Quantum energy of scalar vibrations on a three-dimensional net with coordination 4 and 5 at T = 1/8

The infinite net has sites A, B and C in each cell (r₁,r₂,r₃). The bonds are A–B, A–B(0,1,0), A–C, A–C(0,1,−1), B–B(0,0,1), B–C(−1,0,0), C–C(0,0,1) and their translates, where a bare letter means cell 0. Each site has one displacement u, with mass 1 on A and 4 on B, C. Bonds have energy ½κ(u − u′)², with κ = 1 on every bond. With ħ and Boltzmann's constant 1, bound W, the excess of the quantum over the classical mean energy per mode.

Bounds are rounded outwards (lower ones down, upper ones up), and the gaps between them come from the printed numbers.

W is the mean of g = T(y coth y − 1), y = 4√x, over the eigenvalues x = ω² of D, the matrix of force constants with each row divided by the mass of its site. As a sum of 2Tx/(x + ν²) over Matsubara frequencies ν, g(x) has derivatives of alternating sign. The absolute entries of D map the site weights (4, 1, 1) to (20, 4, 4), at most 5 times as much, so x ≤ 5.

Site A has four springs to mass 4, so Dᵢᵢ = 4 and (D²)ᵢᵢ = 4² + 4×1/4 = 17.
Each of the two sites B and C has three springs to mass 4 and two springs to mass 1, so Dᵢᵢ = 5/4 and (D²)ᵢᵢ = (5/4)² + 3×1/16 + 2×1/4 = 9/4.

For k = 0, 1, …, the moments mₖ = ⟨xᵏ⟩ begin 1, 13/6, 43/6, 1361/48, 22915/192, 394019/768, 1706993/768, 19787275/2048. The means of (5 − x)xᵏ begin 17/6, 11/3, 359/48, 1435/64, 21427/256, 131551/384.

A Gauss, Radau or Lobatto rule replaces the spectrum by a few weighted nodes with the same moments up to order K, fixing none, one or both ends of x's range as nodes. The others are the roots of a polynomial that is orthogonal under the weight which vanishes at those ends. The rule integrates a Hermite interpolant of g, whose remainder has one sign, so rules with a node at 0 give lower bounds and the others upper bounds.
K = 1: Lobatto gives (17/30) g(0) + (13/30) g(5), so W ≥ 0.430.
   Gauss gives g(13/6), so W ≤ 0.611.
K = 2: Radau gives (89/258) g(0) + (169/258) g(43/13), so W ≥ 0.513.
   Radau gives (289/378) g(22/17) + (89/378) g(5) ≈ 0.3394 + 0.2338, so W ≤ 0.574.
K = 3: Lobatto gives 0.20715 g(0) + 0.60725 g(359/176) + (967/5210) g(5) ≈ 0 + 0.358 + 0.184, so W ≥ 0.542.
   Gauss, from the roots of 712x² − 3694x + 2901, gives 0.6312 g(0.9647) + 0.36884 g(4.2235) ≈ 0.2313 + 0.3329, so W ≤ 0.565.
K = 4: Radau, from the roots of 23208x² − 127606x + 118369, gives 0.069388 g(0) + 0.59025 g(1.1815) + 0.34036 g(4.317) ≈ 0 + 0.2471 + 0.3110, so W ≥ 0.5581.
   Radau, from the roots of 17848x² − 83186x + 60539, gives 0.59666 g(0.90252) + 0.31289 g(3.7583) + 0.09045 g(5) ≈ 0.20912 + 0.26418 + 0.08982, so W ≤ 0.5632.
K = 5: Lobatto, from the roots of 484312x² − 2565738x + 2271927, gives 0.05737 g(0) + 0.5889 g(1.124) + 0.31929 g(4.1738) + 0.03443 g(5) ≈ 0 + 0.2387 + 0.2862 + 0.0342, so W ≥ 0.5591.
   Gauss, from the roots of 49280x³ − 320104x² + 506318x − 200237, gives 0.3171 g(0.6060) + 0.354416 g(1.54246) + 0.32845 g(4.3472) ≈ 0.08428 + 0.17580 + 0.30135, so W ≤ 0.5615.

Gaps are relative to the last row's midpoint, W ≈ 0.561, and some odd K are skipped.
K | W ≥ | W ≤ | gap/W
6 | 0.56033 | 0.56122 | 0.16%
7 | 0.56069 | 0.56110 | 0.073%
8 | 0.56083 | 0.56103 | 0.036%
10 | 0.560928 | 0.560958 | 0.0053%
12 | 0.5609371 | 0.5609442 | 0.0013%
14 | 0.5609410 | 0.5609426 | 0.00029%
16 | 0.56094159 | 0.56094185 | 4.6×10⁻⁵%
These rules and 16 exact moments took 0.1 s. The Wigner–Kirkwood series begins 13/9 − 688/135 + 87104/2835 − 586624/2835 ≈ −179.8, with growing terms. Over a range of T, K = 8 gives:
T | W ≥ | W ≤
1/2 | 0.302669 | 0.302670
1/4 | 0.450609 | 0.450612
1/8 | 0.56083 | 0.56103
1/16 | 0.62190 | 0.62283
1/32 | 0.6526 | 0.6541

Taking diagonal elements on A alone, with moments 1, 4, 17, 293/4, 317, 43989/32, …, bounds its kinetic energy per coordinate: 0.492831345 ≤ ⟨p²/2m⟩ ≤ 0.492831389, where classically it is 1/16.